Anisotropic three-photon Rabi model with a Kerr term: fifth level of a sector

A doublet (σz = ±1, σ₊ = σ₋† = |↑⟩⟨↓|) couples to an untruncated oscillator a. In units of a's quantum,
H = a†a + 0.5σz + 0.2a†²a² + 0.2(a³σ₊ + a†³σ₋) + 0.02(a†³σ₊ + a³σ₋).
Enclose the fifth-lowest eigenvalue E among the states that H connects to |0,↓⟩ (no quanta).

Bounds are rounded outwards (lower ones down, upper ones up). Gaps and percentage errors come from the printed numbers.

a³σ₊ annihilates |0,↓⟩, and a†³σ₊ and a†³σ₋ alternately generate |0,↓⟩, |3,↑⟩, |6,↓⟩, |9,↑⟩, |12,↓⟩, …. In this chain d(n) = ⟨n|H|n⟩ and β(n) = ⟨n−1|H|n⟩², counting sites from 0.
|6j,↓⟩: d(2j) = 6j − 0.5 + 0.2(6j)(6j−1) = 7.2j² + 4.8j − 0.5, β(2j) = 0.04(6j)(6j−1)(6j−2).
|6j+3,↑⟩: d(2j+1) = (6j+3) + 0.5 + 0.2(6j+3)(6j+2) = 7.2j² + 12j + 4.7, β(2j+1) = 0.0004(6j+3)(6j+2)(6j+1).
Thus d = −0.5, 4.7, 11.5, 23.9, 37.9, 57.5, 78.7, 105.5, … and β = 0, 0.0024, 4.8, 0.2016, 52.8, 1.092, 195.84, 3.192, ….

For any weight q > 0, a link can lower the energy by at most qψ(n)² + (β/q)ψ(n−1)², by a completed square. So H ≥ diag R, with R(n) = d(n) − q(n) − β(n+1)/q(n+1) and q(0) = 0. For the tail, q(2j) = 0.1(6j)(6j−1) and q(2j+1) = 0.04(6j+3)(6j+2) give
R(2j) = 7.2j² + 4.8j − 0.5 − 0.1(6j)(6j−1) − 0.01(6j+1) = 3.6j² + 5.34j − 0.51,
R(2j+1) = 7.2j² + 12j + 4.7 − 0.04(6j+3)(6j+2) − 0.4(6j+4) = 5.76j² + 8.4j + 2.86.
Beyond site 7, R(n) ≥ R(8) = 78.45 ≥ x = 40.909, so there the pivots of H − x, eliminated inwards by p(n) = d(n) − x − β(n+1)/p(n+1), are at least q(n). From q(8) = 55.2, rounding down:
p(7): 64.591 − 485.76/55.2 → 55.791
p(6): 37.791 − 3.192/55.791 → 37.733
p(5): 16.591 − 195.84/37.733 → 11.4
p(4): −3.009 − 1.092/11.4 → −3.105
p(3): −17.009 + 52.8/3.105 → −0.005
p(2): −29.409 + 0.2016/0.005 → 10.911
p(1): −36.209 − 4.8/10.911 → −36.649
p(0): −41.409 + 0.0024/36.649 → −41.409
With four negative pivots, Sylvester's law of inertia allows at most four levels below x, so E ≥ 40.909.

Cutting the chain after site 7 can only raise each level (Ritz). At x = 40.911, rounding up:
p(7): 64.589 → 64.589
p(6): 37.789 − 3.192/64.589 → 37.74
p(5): 16.589 − 195.84/37.74 → 11.4
p(4): −3.011 − 1.092/11.4 → −3.106
p(3): −17.011 + 52.8/3.106 → −0.011
p(2): −29.411 + 0.2016/0.011 → −11.083
p(1): −36.211 + 4.8/11.083 → −35.777
p(0): −41.411 + 0.0024/35.777 → −41.41
Five are negative, so E < 40.911.

Likewise, with more digits and enough sites to converge, for levels 1 to 6:
level | uncoupled | lower | upper
1 | −0.5 | −0.5006 | −0.5004
2 | 4.7 | 4.0548 | 4.0549
3 | 11.5 | 12.1256 | 12.1257
4 | 23.9 | 20.8242 | 20.8243
5 | 37.9 | 40.9096 | 40.9097
6 | 57.5 | 50.6129 | 50.6130
Levels 1 and 2 stay at least 4.55 apart.

Levels 4 to 6 have the mean spacing D ≈ 14.9. Each row is a separate certificate, whose pivots keep more digits than the worked ones.
last site kept | lower (pivots) | upper (chain cut there) | gap/D | time
4 | 40.88 | 41.00 | 0.0081 | 5 ms
5 | 40.900 | 40.935 | 0.0023 | 5 ms
6 | 40.90947 | 40.90966 | 1.3e-5 | 6 ms
7 | 40.9095994 | 40.9096071 | 5.2e-7 | 5 ms
8 | 40.909602827 | 40.909602840 | 8.7e-10 | 5 ms

The uncertified eigenvector's largest weights are 84% on |12,↓⟩ and 15% on |9,↑⟩, with ⟨a†a⟩ ≈ 11.6 and ⟨σz⟩ ≈ −0.680. Second-order perturbation theory about site 4 gives 37.9 + 52.8/14 − 1.092/19.6 ≈ 41.616, which is too high by 4.7% of D.